Partition function of an Ising spin glass on a 2×5 patch of the triangular lattice

Spins σ = ±1 on sites a to j have H = −ΣJσσ′ over 17 bonds.
J = 1: ab, af, ag, bg, cd, ch, ci, de, di, dj, ej, gh, ij
J = −1: bc, bh, fg, hi
Bound ln Z at kT = 1.

Bounds are rounded outwards (lower ones down, upper ones up), and the gaps between them come from the printed numbers.

As a trial state, keep only the tree ab, bc, bg, cd, ch, de, di, dj, fg. Correlations multiply along it, with t = tanh(1) = 0.7616, so the other bonds' J⟨σσ⟩ are: af via bg, −t³; ag via b, t²; bh via c, t²; ci via d, t²; ej via d, t²; gh via bc, −t³; hi via cd, −t³; ij via d, t². Gibbs–Bogoliubov adds (5t² − 3t³)/T to 10 ln 2 + 9 ln cosh(1), so ln Z ≥ 12.410. Retuning the tree's correlations gives 13.292, with ch moving most, to 0.09.

If a random tree contains each bond with probability ρ, then H is the mean of tree models with couplings J/ρ, and convexity bounds ln Z from above. With the two trees
ab, bh, ci, di, ej, fg, gh, hi, ij
af, ag, bc, bg, cd, ch, de, di, dj
equally likely, ln Z ≤ 10 ln 2 + 8 ln cosh(2) + ln cosh(1) ≤ 17.966. Over all 2,584 spanning trees, ρ is the effective resistance: 17/38 on ch; about 0.45 on bh, ci, bg, di; 305/646 on ag, dj; about 0.55 on bc, hi; 179/323 on cd, gh; about 0.56 on ab, ij; about 0.62 on af, de, ej, fg. The unrounded values give 17.919.

Any n sites can hold Σρ ≤ n − 1, and within that limit the best ρ evens out |J|/ρ. The densest part is the whole graph, with Σ|J| = 17 for nine tree bonds. So ln Z ≤ 10 ln 2 + 9 ln cosh(17/9) ≤ 17.897, whatever the signs.

Splitting Z by the relative signs of some spins merges them into one, which feels the sum of their fields. Each line bounds one branch's ln Z with its own best ρ, after any constant ΣJσσ′/T among the merged spins.
c = i: field −b + 2d + j; 1 + 9 ln 2 + 3 ln cosh(2) + 4 ln cosh(7/4) + ln cosh(1) ≤ 15.994
c = −i: field −b + 2h − j; −1 + 9 ln 2 + 5 ln cosh(2) + 2 ln cosh(3/2) + ln cosh(1) ≤ 14.008
c = i = g: field a + 2d − f + h + j; 1 + 8 ln 2 + 3 ln cosh(2) + 4 ln cosh(3/2) ≤ 13.942
c = i = −g: field −a − 2b + 2d + f − h + j; 1 + 8 ln 2 + 7 ln cosh(2) ≤ 15.821
c = −i = g: field a − f + 3h − j; −1 + 8 ln 2 + ln cosh(3) + 3 ln cosh(5/3) + 2 ln cosh(3/2) + ln cosh(1) ≤ 12.025
c = −i = −g: field −a − 2b + f + h − j; −1 + 8 ln 2 + 4 ln cosh(2) + 2 ln cosh(3/2) + ln cosh(1) ≤ 11.990
c = i = g = f: field 2a + 2d + h + j; 7 ln 2 + 4 ln cosh(2) + 2 ln cosh(3/2) ≤ 11.863
c = i = g = −f: field 2d + h + j; 2 + 7 ln 2 + 3 ln cosh(2) + 3 ln cosh(1) ≤ 12.129
c = i = −g = f: field −2b + 2d − h + j; 2 + 7 ln 2 + 5 ln cosh(2) + ln cosh(1) ≤ 13.911
c = i = −g = −f: field −2a − 2b + 2d − h + j; 7 ln 2 + 2 ln cosh(5/2) + 4 ln cosh(2) ≤ 13.780
c = −i = g = f: field 2a + 3h − j; −2 + 7 ln 2 + ln cosh(3) + 2 ln cosh(2) + 2 ln cosh(3/2) + ln cosh(1) ≤ 9.957
c = −i = g = −f: field 3h − j; 7 ln 2 + ln cosh(3) + 2 ln cosh(3/2) + 3 ln cosh(1) ≤ 10.174
c = −i = −g = f: field −2b + h − j; 7 ln 2 + 2 ln cosh(2) + 2 ln cosh(3/2) + 2 ln cosh(1) ≤ 10.081
c = −i = −g = −f: field −2a − 2b + h − j; −2 + 7 ln 2 + 2 ln cosh(5/2) + ln cosh(2) + 2 ln cosh(3/2) + ln cosh(1) ≤ 9.949
The table sums Z over these branches and those of further splits, giving each its own retuned tree for the lower bound. The spins are picked greedily for the upper bound, in an untimed search. Gaps are relative to ln Z − 10 ln 2, which by enumeration is 6.725.
spins merged | ln Z ≥ | ln Z ≤ | gap | time
ci | 13.361 | 16.123 | 41% | 0.08 s
cig | 13.536 | 16.001 | 37% | 0.1 s
cigf | 13.619 | 14.726 | 16% | 0.2 s
cigfb | 13.652 | 13.687 | 0.52% | 0.4 s
cigfbe | 13.656 | 13.660 | 0.059% | 0.3 s
cigfbed | 13.656 | 13.657 | 0.015% | 0.09 s

Of eight rings of 3 bonds, afg, bgh and chi are frustrated; of seven rings of 4 bonds, abgf, abhg, bchg, bcih and cdih are frustrated. Enumeration gives the levels −11 (×10), −9 (×24), −7 (×38), −5 (×96), … and ln Z = 13.656. Bethe's choice ρ = 1 gives 14.306, which the bounds already show to be too high. At other temperatures, without branching, ln Z is bounded as follows.
T | tree ≥ | exact | reweighted ≤
4 | 7.29 | 7.48 | 7.90
2 | 8.67 | 9.01 | 10.47
1/2 | 24.09 | 24.35 | 34.70
1/4 | 46.07 | 46.30 | 68.70